²⁰¹Pb in the i13/2–p3/2–f5/2–p1/2 shell model with a contact force

²⁰¹Pb is modelled as 19 neutrons outside an inert ¹⁸²Pb core, in the finite basis of the orbits 0i13/2, 2p3/2, 1f5/2 and 2p1/2 at ε = 0, 0.7, 1 and 1.6 MeV. They interact only through the contact force −C b³ δ(r₁ − r₂), for oscillator orbitals of length b, with C = 80 MeV. Bound the ground-state energy E, the lowest of 35,515 levels.

Bounds are rounded outwards (lower ones down, upper ones up). Gaps come from the printed numbers, and each set of other percentages is rounded to sum to 100%, counting any unlisted rest.

Some diagonal elements of the interaction V, in MeV:
p3/2–p3/2, J = 0, 2: −2.32, −0.46
p3/2–f5/2, J = 1…4: 0, −0.15, 0, −0.49
p3/2–p1/2, J = 1, 2: 0, −0.93
f5/2–f5/2, J = 0, 2, 4: −2.07, −0.47, −0.20
f5/2–p1/2, J = 2, 3: −0.51, 0
p1/2–p1/2, J = 0: −1.16
Between J = 0 pairs in i13/2, p3/2, f5/2, p1/2, V ≈ [−3.76, −1.02, −1.49, −0.72; −1.02, −2.32, −1.05, −1.64; −1.49, −1.05, −2.07, −0.74; −0.72, −1.64, −0.74, −1.16].

Average over all determinants of (i13/2)¹⁴ (p3/2)⁴ (f5/2)¹. Pair counts times means of the unrounded V are 91·(−0.2891) for i13/2–i13/2, 56·(−0.1363) for i13/2–p3/2, 14·(−0.1621) for i13/2–f5/2, 6·(−0.7719) for p3/2–p3/2 and 4·(−0.2144) for p3/2–f5/2. With Σε = 3.8, this centroid gives E ≤ −37.89.

H is the sum over 171 pairs of V + (ε₁ + ε₂)/18, whose lowest eigenvalues are at least −5.825 (J = 0⁺), −2.297 (J = 0⁺), −1.861 (J = 2⁺), −0.962 (J = 0⁺), −0.895 (J = 2⁺) and −0.809 (J = 4⁺). So E ≥ 171·(−5.825) ≥ −996.08. By Sasaki's bound one pair state holds at most (19 − 1)/2 = 9 pairs, so filling the multiplets gives E ≥ 9·(−5.825) + 9·(−2.297) + 45·(−1.861) + 9·(−0.962) + 45·(−0.895) + 54·(−0.809) ≥ −249.47.

Minimizing ⟨H⟩ over two-body density matrices that obey necessary conditions gives a lower bound. Coupled to good angular momentum, the matrix has 67 entries. D, Q and G require ⟨O†O⟩ ≥ 0 for O = aa, a†a† and a†a, and T1 and T2 require ⟨O†O + OO†⟩ ≥ 0 for a†a†a† and a†a†a, in blocks labelled by the rank and parity of O. Where a row's optimum clearly violates a block not yet imposed, one is named.
conditions | blocks, largest size | E ≥ | gap | violated eigenvalue | time
D | 15, 6 | −996.02 | 14351% | G(1⁺): −18 | 20 ms
DQ | 30, 6 | −149.66 | 1586% | G(1⁺): −2.1 | 40 ms
DG | 35, 9 | −47.24 | 41% | Q(0⁺): −0.36 | 0.1 s
DQG | 50, 9 | −47.15 | 40% | T2(1/2⁻): −0.064 | 0.1 s
+T1 | 80, 16 | −47.15 | 40% | T2(1/2⁻): −0.064 | 0.3 s
+T2 | 115, 50 | −47.08 | 39% | – | 1 s
From above, Hartree–Fock (0.2 s) gives −38.39 and diagonalization in the better parity sector (17,855 states, 3 s) gives −44.52. So −47.08 ≤ E ≤ −44.52 MeV, with the lower bound from the +T2 row, whose own certificate isn't printed. Gaps to that upper bound are shares of 6.63 MeV, the trial state's gain below the centroid.

In the trial state, the DQG certificate's squares make up its gap of 2.63 MeV (G 98%, Q 2%). Of its 20 G blocks, these matter most. Listed, from unrounded values, are the lowest eigenvalue at the DQ optimum, the MeV lost if the block is dropped, its squares' value in the trial state, and the main transitions in its leading square.
block | eigenvalue | loss | value | transitions
(1⁺) | −2.07 | 6.9 | 0.86 | 61% i13/2→i13/2, 21% p3/2→p3/2, 8% p1/2→p1/2
(3⁺) | −1.87 | 1.5 | 0.68 | 88% i13/2→i13/2, 7% p3/2→p3/2
(9⁺) | −1.08 | 0.18 | <0.001 | 100% i13/2→i13/2
(4⁻) | −1.21 | 0.0062 | 0.42 | 69% f5/2→i13/2, 31% i13/2→f5/2

The orbits' occupations (uncertified), and the number of pairs in the fullest J = 0 state, with I the total spin:
optimum | i13/2 | p3/2 | f5/2 | p1/2 | pairs | ⟨I²⟩
DQ | 10.96 | 2.50 | 4.37 | 1.17 | 21.43 | −843.0
DQG | 11.38 | 2.97 | 3.49 | 1.16 | 3.15 | 0.0
+T1 | 11.38 | 2.97 | 3.49 | 1.16 | 3.15 | 0.0
+T2 | 11.26 | 2.97 | 3.56 | 1.21 | 3.17 | 0.0
Hartree–Fock | 14.00 | 4.00 | <0.001 | 1.00 | 1.00 | 0.8
diagonalization | 11.46 | 3.00 | 3.34 | 1.20 | 2.70 | 8.8
The +T2 optimum is still no state, as an odd number of nucleons has ⟨I²⟩ ≥ 3/4.

With ⟨H⟩ ≤ −44.52 added, the last rung proves that the lowest state has, on average, 8.59 to 13.64 nucleons in i13/2, 1.04 to 4.00 in p3/2, 1.07 to 5.61 in f5/2 and 0.03 to 2.00 in p1/2. So i13/2 holds at least 0.36 fewer than the 14 of simple filling.